Raising a lower bound one operator at a time: the valence electrons of AlH⁻ at 5.40 Å

AlH⁻, with its nuclei 5.40 Å apart along z. We keep 5 electrons in 5 localized ROHF/cc-pVTZ orbitals of the doublet, and freeze the other 10. Filled in the mean field: 1 = s(Al), 2 = s(H). Half filled: 3 = px(Al). Empty: 4 = py(Al), 5 = pz(Al).

Let a_p and b_p remove an up and a down electron from orbital p, and E_pq = a_p†a_q + b_p†b_q. Then H = Σ h_pq E_pq + ½ Σ (pq|rs) (E_pq E_rs − δ_qr E_ps) is defined by these rounded integrals, with h_pq = h_qp and (pq|rs) = (qp|rs) = (rs|pq). Any others are set to zero. That can drop small repulsion integrals, apart from their mean field, which we add to h. With that and the rounding, this H is only a model of the active space. Energies are in millihartree.
h11 = −1112, h22 = −761, h33 = −836, h44 = −863, h55 = −868, h12 = −4, h15 = −27, h25 = −5
(11|11) = 349, (11|22) = 100, (11|33) = 297, (11|44) = 314, (11|55) = 308, (22|22) = 443, (22|33) = 98, (22|44) = 99, (22|55) = 118, (33|33) = 285, (33|44) = 264, (33|55) = 260, (44|44) = 312, (44|55) = 273, (55|55) = 303
(13|13) = 63, (14|14) = 68, (15|15) = 65, (25|25) = 13, (34|34) = 17, (35|35) = 16, (45|45) = 17
(11|12) = −2, (11|15) = −3, (11|25) = 24, (22|12) = 2, (22|15) = 15, (22|25) = −55, (33|25) = 20, (44|15) = 2, (44|25) = 21, (55|15) = 7, (55|25) = 22
(12|15) = 7, (14|45) = 2, (23|35) = 2, (24|45) = 2

E₀ is the lowest energy of this finite-basis H for N↑ = 3 up and N↓ = 2 down electrons. Write u_p = a_p†a_p and d_p = b_p†b_p for the occupations. ⟨H⟩ is linear in the moments, the expectation values of normal-ordered products, which make up the reduced density matrices (RDMs). As H is real, we can take the state to be real, so that a product and its adjoint have the same moment. Minimizing ⟨H⟩ over all values of the moments that meet a chosen set of necessary conditions is a semidefinite program, and gives a lower bound (the variational 2-RDM method, or bootstrap).

The N-representability conditions that we impose are:
- Sum rules: ⟨(N↑ − 3)X⟩ = ⟨(N↓ − 2)X⟩ = 0, where X is 1, a_p†a_q or b_p†b_q.
- Box bounds: a product of occupations has a moment between 0 and 1, and any other moment is within ±0.5.
- ⟨A†A⟩ ≥ 0 for each single operator A that is a product of one or two creators or annihilators.
- The square O†O has ⟨O†O⟩ ≥ 0 for every real combination O of the operators in a chosen basis, so that their moment matrix ⟨A†B⟩ is positive semidefinite. It has a block for each way of changing N↑ and N↓: a†a (with b†b and 1), a†b, b†a, aa, ba, bb, a†a†, a†b†, b†b†, a, b, a† and b†. Complete blocks give the P (pair), Q (hole pair) and G (particle–hole) conditions.

This H is small enough to diagonalize, so we do that first. To make a trial state, we take the main kets of the exact lowest state, and optimize and round their amplitudes. This trial state, which we don't normalize, gives an upper bound. In its kets, pq creates the singlet pair a_p†b_q† + a_q†b_p†, pp creates a_p†b_p†, and a lone p creates a_p†.
ψ = 50|11 22 3⟩ − 7|22 44 3⟩ − 7|22 55 3⟩ − |11 55 3⟩
Its energy is U ≈ −2681.498, and its correlation energy, counted from its first ket, is 18.5. The orbitals hold 1.92, 2.00, 1.00, 0.04 and 0.04 electrons. By the gap we mean U minus the lower bound, and by a gain or loss a rise or fall of the lower bound. We also solve with complete blocks beforehand, and use that bound and E₀ to judge our progress and decide when to stop.

We start with the operators that come nearest to annihilating ψ, those whose ⟨A†A⟩ in ψ is under 0.5 times its average over all states with this number and spin:
Block a†a: all but the constant, u1, u2, u3, a4†a1, a4†a2, a4†a3, a5†a1, a5†a2, a5†a3, d1, d2, b3†b1, b3†b2, b4†b1, b4†b2, b5†b1 and b5†b2
Block a†b: all but a4†b1, a4†b2, a5†b1 and a5†b2
Block b†a: all but b3†a1, b3†a2, b3†a3, b4†a1, b4†a2, b4†a3, b5†a1, b5†a2 and b5†a3
Block aa: all but a2a1, a3a1 and a3a2
Block ba: all but b1a1, b2a1, b1a2, b2a2, b1a3 and b2a3
Block bb: all but b2b1
Block a†a†: all but a4†a5†
Block a†b†: all but a4†b3†, a4†b4†, a4†b5†, a5†b3†, a5†b4† and a5†b5†
Block b†b†: all but b3†b4†, b3†b5† and b4†b5†
Block a: a4, a5
Block b: b3, b4, b5
Block a†: a1†, a2†, a3†
Block b†: b1†, b2†
The bound is then −2821.5.

At each step we look for single operators or small groups that would rule out the current minimizer, and shortlist them, mainly by cheap estimates that use ψ. We try each candidate by solving again, and keep the one that raises the bound most per operator. Those that we show or work through are picked afterwards: the winner, and a sample that favours large gains and violations. Choices are made before rounding, and ties or very near ties are broken arbitrarily. Gains, losses and computed bounds follow from the rounded gaps, so a very small gain or loss shows as zero. Moments, matrix entries, weights and other diagnostics are each rounded from unrounded values, so they can disagree in the last digits, or show as zero when small. Numbers are computed in floating point unless they are called proved. Proved bounds are rounded outwards, and the windows between them come from the printed numbers, as do percentages. By the minimizer we mean the optimal moments, taken near their analytic centre if they aren't unique.

The dual solution is a certificate: it writes ⟨H⟩ as the bound plus nonnegative terms, such as weighted squares. A term's slack is its value in ψ, so the slacks add up to the gap and show where the bound, or ψ, falls short. In a tight certificate, an operator's square can therefore have a large weight only if the operator nearly annihilates ψ. A certificate's split into squares isn't unique, so squares that we quote in different places can come from different splits.

Step 1. The gap is 140.0. We try 24 candidates, and show 12.
Slack in each block or other part of the certificate, leaving out any that rounds to zero: box bounds 114, single operators 8, a†a 2, a†b 1, ba 3, bb 1, a†b† 11.
Terms with most slack, taking at most one from each block: 136(0.5 + ⟨a1†b1†b4a4⟩) has 50; 130(0.5 + ⟨a1†b1†b5a5⟩) has 47; 26(0.5 + ⟨a2†b2†b5a5⟩) has 12.
(a) The minimizer has ⟨u4⟩ = 0.94 (0.02 in ψ), ⟨a1†b1†b4a4⟩ = −0.5 (−0.13 in ψ; coefficient 136 in ⟨H⟩, counting every term with this moment), ⟨u1⟩ = 0.96, ⟨d1⟩ = 0.96, ⟨d4⟩ = 0.03, ⟨u1d1⟩ = 0.95 and ⟨u4d4⟩ = 0. For O = a1†b1† + a4†b4†,
⟨O†O⟩ = [1 − ⟨u1⟩ − ⟨d1⟩ + ⟨u1d1⟩] + [1 − ⟨u4⟩ − ⟨d4⟩ + ⟨u4d4⟩] + 2⟨a1†b1†b4a4⟩ = 0.03 + 0.03 − 1.00 = −0.94, against 0.75 in ψ.
Adding a4†b4† would constrain ⟨a1†b1†b4a4⟩, whose box-bound term has slack 50. It gains 61.1.
(b) The minimizer has ⟨a1†b1†b5a5⟩ = −0.5 (−0.13 in ψ; coefficient 130 in ⟨H⟩), ⟨u5d5⟩ = 0.00 and ⟨a4†b4†b5a5⟩ = 0. For O = b4a4 + b5a5 + 0.8 b1a1,
⟨O†O⟩ = ⟨u4d4⟩ + ⟨u5d5⟩ + 0.64⟨u1d1⟩ + 2⟨a4†b4†b5a5⟩ + 1.6⟨a1†b1†b4a4⟩ + 1.6⟨a1†b1†b5a5⟩ = 0.00 + 0.00 + 0.61 + 0.00 − 0.80 − 0.80 = −0.99, against 0.26 in ψ.
Adding b1a1 would constrain ⟨a1†b1†b4a4⟩ and ⟨a1†b1†b5a5⟩, whose box-bound terms have slack 50 + 47 = 97. It gains 73.1.
Gains from other candidates: a4†a1 → 42.7; a5†a3 → 3.0; d2 → 2.1; b5†b2 → 10.4; a4†b1 → 42.4; a5†b2 → 13.9; b5†a2 → 9.5; b2a2 → 12.6; b2a3 → 3.0; a5†b5† → 66.1.
We keep b1a1, which takes a pair from s(Al). The new certificate has b1a1 in the square of b4a4 + b1a1 + 0.96 b5a5 + 0.38 b3a3 + …, with weight 68, and its cross terms with b1a1 supply all of the coefficient 130 of ⟨a1†b1†b5a5⟩ in ⟨H⟩.

If a square averages to −v at the minimizer, forcing it up to zero should raise the bound by about kv²/2, where k is its stiffness. A new operator often gains more than that, since it allows other squares too. One extra solve gives the stiffness of every square: 1/k = gᵀ(∇²Φ)⁻¹g, where g is the gradient of that average with respect to the independent moments, and Φ = −μ Σ log det is the interior-point solver's barrier, summed over the blocks and scalar inequalities, at the central path's point with μ = gap/200. These estimates can be a poor guide, so we leave them out at steps where box bounds account for much of the gap.

Step 2. The gap is 66.9. We try 24 candidates, and show 11.
Terms with most slack: the square of b4a4 + b1a1 + 0.95 b5a5 + 0.38 b3a3 + … with weight 68 has 35; 26(0.5 + ⟨a2†b2†b5a5⟩) has 12.
(a) The minimizer has ⟨u2b2†b5⟩ = −0.48 (0.00 in ψ; coefficient −110 in ⟨H⟩) and ⟨a2†b2†b5a5⟩ = −0.5 (−0.02 in ψ; coefficient 26 in ⟨H⟩). For A = a2†b2†, B = a2†b5† and C = a5†b5†,
⟨A†A⟩ = 1 − ⟨u2⟩ − ⟨d2⟩ + ⟨u2d2⟩ = 0.00
⟨A†B⟩ = −⟨b2†b5⟩ + ⟨u2b2†b5⟩ = 0.00, ⟨B†B⟩ = 1 − ⟨u2⟩ − ⟨d5⟩ + ⟨u2d5⟩ = 0.00
⟨A†C⟩ = ⟨a2†b2†b5a5⟩ = −0.5, ⟨B†C⟩ = −⟨a2†a5⟩ + ⟨d5a2†a5⟩ = −0.48, ⟨C†C⟩ = 1 − ⟨u5⟩ − ⟨d5⟩ + ⟨u5d5⟩ = 0.77
So O = A + B + 0.8C has ⟨O†O⟩ = −1.1, against 0.60 in ψ.
Adding a5†b5† would give the enlarged matrix the lowest eigenvalue −0.62, whose eigenvector's square has stiffness 41, which suggests a gain of 7.9. It gains 31.3.
(b) The minimizer has ⟨a1†b1†b4a4⟩ = −0.50 (−0.13 in ψ; coefficient 136 in ⟨H⟩), ⟨u1u4⟩ = 0.75 (0.00 in ψ), ⟨d1d4⟩ = 0.25 (0.00 in ψ), ⟨u1⟩ = 0.99 and ⟨d4⟩ = 0.26. For O = b1†b4 + 0.8 a4†a1,
⟨O†O⟩ = [⟨d4⟩ − ⟨d1d4⟩] + 0.64[⟨u1⟩ − ⟨u1u4⟩] + 1.6⟨a1†b1†b4a4⟩ = 0.01 + 0.15 − 0.80 = −0.64, against 0.42 in ψ.
Adding a4†a1 would give eigenvalue −0.40 and stiffness 250, so we expect 20. It gains 15.5.
(c) The minimizer has ⟨d2a2†a5⟩ = 0.5 (0.00 in ψ; coefficient −110 in ⟨H⟩), ⟨a3†b2†b3a5⟩ = −0.5 (0.00 in ψ; coefficient 4 in ⟨H⟩), ⟨d2⟩ = 0.51 (1.00 in ψ), ⟨d3⟩ = 0.02, ⟨u2d2⟩ = 0.51, ⟨u3d3⟩ = 0.02, ⟨u5d2⟩ = 0.00 and ⟨a2†b3†b2a3⟩ = 0.00. For O = a2†b2 − a3†b3 + a5†b2,
⟨O†O⟩ = [⟨d2⟩ − ⟨u2d2⟩] + [⟨d3⟩ − ⟨u3d3⟩] + [⟨d2⟩ − ⟨u5d2⟩] + 2⟨a2†b3†b2a3⟩ − 2⟨d2a2†a5⟩ + 2⟨a3†b2†b3a5⟩ = 0.00 + 0.00 + 0.51 + 0.00 − 1.00 − 1.00 = −1.49, against 1.0 in ψ.
Adding a5†b2 would give eigenvalue −0.76 and stiffness 29, so we expect 8.4. It gains 14.5.
Gains from other candidates: the constant → 1.7; a5†a3 → 2.9; b5†b2 → 10.8; a5†b1 → 12.6; b4†a1 → 12.0; b5†a1 → 10.3; b2a3 → 2.9; a4†b4† → 22.2.
We keep a5†b5†, which puts a pair into pz(Al). To see why a1†b1† and a5†b5† go together, note that a1†b1†|22 55 3⟩ = a5†b5†|11 22 3⟩. These kets have amplitudes −7 and 50 in ψ, so they cancel in a1†b1† + 0.14 a5†b5†. Its square averages to 0.019 in ψ, against 0.038 for a1†b1† alone. The new certificate has a5†b5† in the square of a1†b1† + 0.32 a2†b2† + 0.14 a5†b5† + 0.13 a3†b3† + …, with weight 281, and its cross terms with a5†b5† supply 81 of the coefficient 130 of ⟨a1†b1†b5a5⟩ in ⟨H⟩.

Step 3. The gap is 35.6. We try 24 candidates, and show 8.
Slack by part: box bounds 5.8, single operators 2.2, a†a 1.4, a†b 0.9, b†a 0.2, ba 18.0, bb 0.2, a†a† 0.2, a†b† 6.7.
Terms with most slack: the square of b4a4 + 0.6 b1a1 + 0.32 b3a3 + 0.3 b5a5 + … with weight 105 has 18; the square of a1†b1† + 0.14 a5†b5† + 0.13 a3†b3† + 0.06 a2†b5† + … with weight 294 has 6.
(a) The minimizer has ⟨u4⟩ = 0.96 (0.02 in ψ), ⟨a1†b1†b4a4⟩ = −0.5 (−0.13 in ψ; coefficient 136 in ⟨H⟩), ⟨u1⟩ = 0.96, ⟨d1⟩ = 0.96, ⟨d4⟩ = 0.27, ⟨u1d1⟩ = 0.96 and ⟨u4d4⟩ = 0.26. For O = a1†b1† + a4†b4†,
⟨O†O⟩ = [1 − ⟨u1⟩ − ⟨d1⟩ + ⟨u1d1⟩] + [1 − ⟨u4⟩ − ⟨d4⟩ + ⟨u4d4⟩] + 2⟨a1†b1†b4a4⟩ = 0.04 + 0.03 − 1.00 = −0.93, against 0.75 in ψ.
Adding a4†b4† would give eigenvalue −0.47 and stiffness 270, so we expect 30. It gains 29.7.
(b) The minimizer has ⟨u4d1⟩ = 0.93 (0.00 in ψ) and ⟨u1d4⟩ = 0.24. For O = a1†b4 − a4†b1,
⟨O†O⟩ = [⟨d4⟩ − ⟨u1d4⟩] + [⟨d1⟩ − ⟨u4d1⟩] + 2⟨a1†b1†b4a4⟩ = 0.03 + 0.03 − 1.00 = −0.94, against 0.71 in ψ.
Adding a4†b1 would give eigenvalue −0.47 and stiffness 260, so we expect 29. It gains 17.4.
(c) The minimizer has ⟨u1u4⟩ = 0.93 (0.00 in ψ) and ⟨d1d4⟩ = 0.25. For O = a4†a1 + b1†b4,
⟨O†O⟩ = [⟨u1⟩ − ⟨u1u4⟩] + [⟨d4⟩ − ⟨d1d4⟩] + 2⟨a1†b1†b4a4⟩ = 0.03 + 0.02 − 1.00 = −0.95, against 0.71 in ψ.
Adding a4†a1 would give eigenvalue −0.48 and stiffness 220, so we expect 25. It gains 18.3.
Gains from other candidates: u2 → 0.3; d1 → 0.2; d2 → 0.4; b4†a1 → 12.3; b2a3 → 2.0.
We keep a4†b4†, which puts a pair into py(Al). Note that a1†b1†|22 44 3⟩ = a4†b4†|11 22 3⟩. These kets have amplitudes −7 and 50 in ψ, so they cancel in a1†b1† + 0.14 a4†b4†. Its square averages to 0.019 in ψ, against 0.038 for a1†b1† alone. The new certificate has a4†b4† in the square of a1†b1† + 0.19 a3†b3† + 0.17 a4†b4† + 0.16 a5†b5† + …, with weight 300, and its cross terms with a4†b4† supply 102 of the coefficient 136 of ⟨a1†b1†b4a4⟩ in ⟨H⟩.

Step 4. The gap is 5.87. We try 24 candidates, and show 11.
(a) The minimizer has ⟨b2†b5⟩ = −0.10 (0.00 in ψ; coefficient −10 in ⟨H⟩) and ⟨u4d5⟩ = 0.023 (0.000 in ψ). For A = a4†b5, B = a5†b4 and C = a4†b2,
⟨A†A⟩ = ⟨d5⟩ − ⟨u4d5⟩ = 0.024
⟨A†B⟩ = −⟨a4†b4†b5a5⟩ = −0.023, ⟨B†B⟩ = ⟨d4⟩ − ⟨u5d4⟩ = 0.022
⟨A†C⟩ = ⟨b2†b5⟩ − ⟨u4b2†b5⟩ = −0.128, ⟨B†C⟩ = −⟨a4†b4†b2a5⟩ = −0.003, ⟨C†C⟩ = ⟨d2⟩ − ⟨u4d2⟩ = 0.78
So O = A + 0.7B + 0.2C has ⟨O†O⟩ = −0.018, against 0.041 in ψ.
Adding a4†b2 gains 0.12.
(b) The minimizer has ⟨u1u4⟩ = 0.15 (0.00 in ψ) and ⟨a1†b4†b1a4⟩ = −0.023 (0.000 in ψ; coefficient 136 in ⟨H⟩). For A = b1†b4, B = a1†a4 and C = a4†a1,
⟨A†A⟩ = ⟨d4⟩ − ⟨d1d4⟩ = 0.0314
⟨A†B⟩ = ⟨a1†b4†b1a4⟩ = −0.0226, ⟨B†B⟩ = ⟨u4⟩ − ⟨u1u4⟩ = 0.033
⟨A†C⟩ = ⟨a1†b1†b4a4⟩ = −0.137, ⟨B†C⟩ = 0, ⟨C†C⟩ = ⟨u1⟩ − ⟨u1u4⟩ = 0.78
So O = A + 0.6B + 0.2C has ⟨O†O⟩ = −0.0074, against 0.010 in ψ.
Adding a4†a1 gains 0.14.
(c) The minimizer has ⟨a3†b2†b3a5⟩ = −0.5 (0.00 in ψ; coefficient 4 in ⟨H⟩), ⟨u3⟩ = 0.80, ⟨u5⟩ = 0.09, ⟨u3d3⟩ = 0.00 and ⟨u5d2⟩ = 0.04. For O = b2†a5 − 0.5 b3†a3,
⟨O†O⟩ = [⟨u5⟩ − ⟨u5d2⟩] + 0.25[⟨u3⟩ − ⟨u3d3⟩] + ⟨a3†b2†b3a5⟩ = 0.05 + 0.20 − 0.50 = −0.25, against 0.25 in ψ.
Adding b3†a3 gains 1.37.
Gains from other candidates: d2 → 0.03; b3†b2 → 1.31; b4†b1 → 0.08; b5†b1 → 0.18; a5†b2 → 1.99; b2a1 → 0.08; b2a3 → 1.73; a5†b3† → 1.30.
We keep a5†b2, which moves an electron from s(H) to pz(Al) and flips its spin.

Step 5. The gap is 3.88. We try 27 candidates, and show 8.
Terms with most slack: the square of a1†b1† + 0.19 a3†b3† + 0.17 a4†b4† + 0.16 a5†b5† + … with weight 294 has 1.1; the square of a2†b1 + 0.87 a1†b2 − 0.36 a2†b5 − 0.22 a2†b2 + … with weight 29 has 0.7.
The off-diagonal moments that lower the minimizer's energy most, relative to ψ, are ⟨d2a2†a5⟩ = 0.032 (0.000 in ψ; coefficient −110 in ⟨H⟩), ⟨a1†b3†b1a3⟩ = −0.027 (0.000 in ψ; coefficient 126 in ⟨H⟩) and ⟨a1†b1†b3a3⟩ = −0.026 (0.000 in ψ; coefficient 126 in ⟨H⟩).
add | lowest eigenvector of the enlarged matrix | eigenvalue −v | eigenvector's square in ψ | k | kv²/2 | gain
u1 | 0.6 a2†a5 − 0.5 b2†b5 − 0.4 a2†a1 − 0.06 u1 + … | −0.0024 | 0.0049 | 400 | <0.01 | 0.03
a4†a1 | 0.8 b1†b4 + 0.4 a1†a4 + 0.3 b5†b4 + 0.2 a4†a1 + … | −0.014 | 0.0057 | 1000 | 0.10 | 0.15
a5†a1 | 0.7 b1†b5 + 0.5 b2†b5 − 0.3 d3 + 0.2 a5†a1 + … | −0.017 | 0.0063 | 420 | 0.06 | 0.32
b4†b2 | 0.5 b1†b4 + 0.5 a1†a4 + 0.5 b5†b4 − 0.04 b4†b2 + … | −0.0016 | 0.013 | 2100 | <0.01 | 0.02
b5†b2 | 0.5 a2†a1 − 0.4 a2†a5 − 0.4 b1†b5 − 0.03 b5†b2 + … | −0.00065 | 0.0067 | 1900 | <0.01 | 0.01
a5†b1 | 0.7 a1†b2 − 0.6 a1†b5 − 0.2 a5†b5 + 0.1 a5†b1 + … | −0.0062 | 0.019 | 470 | 0.01 | 0.06
b5†a1 | 0.6 b2†a5 − 0.6 b2†a1 + 0.4 b1†a5 − 0.1 b5†a1 + … | −0.0071 | 0.0034 | 230 | 0.01 | 0.01
a4†a5† | a2†a4† − 0.05 a4†a5† + … | −0.0016 | 0.0025 | 1800 | <0.01 | 0.01
We keep a5†a1, which moves an electron from s(Al) to pz(Al). Note that b1†b5|22 55 3⟩ = a5†a1|11 22 3⟩. These kets have amplitudes −7 and 50 in ψ, so they cancel in b1†b5 + 0.14 a5†a1. Its square averages to 0 in ψ, against 0.019 for b1†b5 alone. The new certificate has a5†a1 in the square of b1†b5 − 0.62 d3 + 0.42 a1†a5 + 0.14 a5†a1 + …, with weight 21.

Step 6. The gap is 3.56. We try 30 candidates, and show 8.
add | eigenvector | −v | in ψ | k | kv²/2 | gain
u1, u3 | 0.5 b2†b5 − 0.4 u4 − 0.4 u3 + 0.4 u1 + … | −0.015 | 0.0049 | 420 | 0.05 | 0.21
u1, d2 | 0.5 d2 − 0.5 u1 + 0.4 b1†b5 − 0.4 b2†b5 + … | −0.015 | 0.0083 | 1100 | 0.12 | 0.27
a4†a1 | 0.9 b1†b4 + 0.4 a1†a4 + 0.3 b5†b4 + 0.2 a4†a1 + … | −0.016 | 0.0043 | 3000 | 0.38 | 0.29
a5†a2 | 0.6 b1†b5 − 0.5 b2†b5 − 0.4 d3 − 0.04 a5†a2 + … | −0.0012 | 0.0024 | 1300 | <0.01 | 0.01
d2 | 0.9 a2†a5 − 0.4 a2†a1 − 0.2 b2†b5 − 0.08 d2 + … | −0.0038 | 0.0069 | 880 | 0.01 | 0.01
a5†b1 | 0.7 a1†b2 − 0.5 a1†b5 + 0.4 a2†b1 + 0.1 a5†b1 + … | −0.0059 | 0.019 | 210 | <0.01 | 0.13
b2a3 | 0.7 b3a5 − 0.5 b3a1 + 0.5 b5a3 + 0.05 b2a3 + … | −0.0021 | 0.0079 | 2800 | 0.01 | 0.01
a4†a5† | a2†a4† − 0.08 a4†a5† + 0.05 a1†a4† | −0.0028 | 0.0066 | 1400 | 0.01 | 0.01
We keep a4†a1, which moves an electron from s(Al) to py(Al). Note that b1†b4|22 44 3⟩ = a4†a1|11 22 3⟩. These kets have amplitudes −7 and 50 in ψ, so they cancel in b1†b4 + 0.14 a4†a1. Its square averages to 0.00001 in ψ, against 0.019 for b1†b4 alone. The new certificate has a4†a1 in the square of b1†b4 + 0.54 a1†a4 + 0.45 b5†b4 + 0.17 a4†a1 + …, with weight 17, and its cross terms with a4†a1 supply 2.6 of the coefficient 4 of ⟨a1†b5†b4a4⟩ in ⟨H⟩.

Step 7. The gap is 3.27. We try 30 candidates, and show 6.
add | eigenvector | −v | in ψ | k | kv²/2 | gain
d1, d2, b5†b1 | 0.6 b1†b5 + 0.5 a1†a5 − 0.4 a2†a5 + 0.3 d2 + … | −0.011 | 0.0049 | 1500 | 0.09 | 0.24
d2 | 0.9 a2†a5 − 0.3 a2†a1 − 0.2 d3 − 0.08 d2 + … | −0.0031 | 0.0067 | 1300 | 0.01 | 0.02
b4†b1 | 0.7 b1†b4 + 0.6 a1†a4 + 0.3 b5†b4 + 0.09 b4†b1 + … | −0.0062 | 0.0011 | 4400 | 0.08 | 0.14
b5†b1 | 0.7 b1†b5 + 0.5 a1†a5 − 0.4 d3 + 0.09 b5†b1 + … | −0.0051 | 0.0025 | 8200 | 0.11 | 0.16
a5†b1 | 0.7 a1†b2 − 0.5 a1†b5 + 0.4 a2†b1 + 0.1 a5†b1 + … | −0.0064 | 0.018 | 120 | <0.01 | 0.13
b2a3 | 0.6 b3a5 − 0.6 b3a1 + 0.5 b5a3 + 0.05 b2a3 + … | −0.0017 | 0.0070 | 2600 | <0.01 | 0.00
We keep b5†b1, which moves an electron from s(Al) to pz(Al). Note that a1†a5|22 55 3⟩ = b5†b1|11 22 3⟩. These kets have amplitudes −7 and 50 in ψ, so they cancel in a1†a5 + 0.14 b5†b1. Its square averages to 0 in ψ, against 0.019 for a1†a5 alone. The new certificate has b5†b1 in the square of b1†b5 + 0.55 a1†a5 − 0.48 d3 + 0.09 b5†b1 + …, with weight 28.

Step 8. The gap is 3.11. We try 30 candidates.
As a check, we then solve for each operator not yet in block a†a, with these gains: the constant → 0.03; u1 → 0.04; u2 → 0.03; u3 → 0.03; a4†a2 → 0.01; a4†a3 → 0.00; a5†a2 → 0.01; a5†a3 → 0.01; d1 → 0.04; d2 → 0.03; b3†b1 → 0.00; b3†b2 → 0.00; b4†b1 → 0.21; b4†b2 → 0.00; b5†b2 → 0.00.
And for each not yet in block a†b: a4†b1 → 0.03; a4†b2 → 0.01; a5†b1 → 0.13.
And for each not yet in block b†a: b3†a1 → 0.00; b3†a2 → 0.00; b3†a3 → 0.00; b4†a1 → 0.00; b4†a2 → 0.00; b4†a3 → 0.00; b5†a1 → 0.00; b5†a2 → 0.01; b5†a3 → 0.00.
And for each not yet in block ba: b2a1 → 0.00; b1a2 → 0.01; b2a2 → 0.02; b1a3 → 0.00; b2a3 → 0.00.
And for each not yet in block a†a†: a4†a5† → 0.01.
And for each not yet in block a†b†: a4†b3† → 0.00; a4†b5† → 0.01; a5†b3† → 0.00; a5†b4† → 0.00.
The best of these is also the best of our candidates. We keep b4†b1, which moves an electron from s(Al) to py(Al).

With 8 operators added, the bound is −2684.398 and the gap is 2.900. We stop here, because little is left to gain in this way.

To judge what completing one block would gain, we can add up kv²/2 over the negative eigenvectors that it would have at the last minimizer:
block | lowest eigenvalue | Σ kv²/2 | gain
a†a | −0.0071 | 0.041 | 0.198
a†b | −0.0066 | 0.006 | 0.157
b†a | −0.00029 | <0.001 | 0.012
aa | 0.010 | 0 | 0.000
ba | −0.00052 | 0.005 | 0.025
bb | 0 | 0 | 0.000
a†a† | −0.0023 | 0.005 | 0.011
a†b† | −0.00047 | 0.002 | 0.007
b†b† | 0.019 | 0 | 0.000
Completing every block, which gives all of P, Q and G, would leave a gap of 2.534. Adding the T1 and T2 conditions as well, ⟨O†O + OO†⟩ ≥ 0 for every cubic O, would leave 0.179.

The sum-of-squares certificate for the conditions that we chose, rounded to rational numbers and verified in exact arithmetic, proves E₀ ≥ −2684.398. These are some of its main squares:
weight | operator | slack
285 | a1†b1† + 0.19 a3†b3† + 0.16 a4†b4† + 0.16 a5†b5† + … | 0.77
72 | b4a4 + 0.52 b5a5 + 0.26 b3a3 + 0.23 b1a1 + … | 0.03
30 | b5a5 − 0.55 b5a1 − 0.17 b1a5 + 0.16 b1a1 + … | 0.04
30 | b1†b5 + 0.61 a1†a5 − 0.45 d3 − 0.27 a2†a1 + … | 0.11
22 | b1†b4 + 0.71 a1†a4 + 0.37 b5†b4 − 0.26 b4†b5 + … | 0.04
20 | a5†b4 + 0.95 a4†b5 + 0.13 a2†b4 + 0.04 a1†b4 | 0.01
Since b4a4 takes an electron from the nearly empty py(Al), it nearly annihilates ψ, and its square averages to only 0.019 there.

With the trial state, we have proved −2684.398 ≤ E₀ ≤ −2681.497, a window of 2.901, or 16% of ψ's correlation energy. Our earlier diagonalization gave E₀ ≈ −2681.676, so the lower bound is off by 2.722 and the upper by 0.179.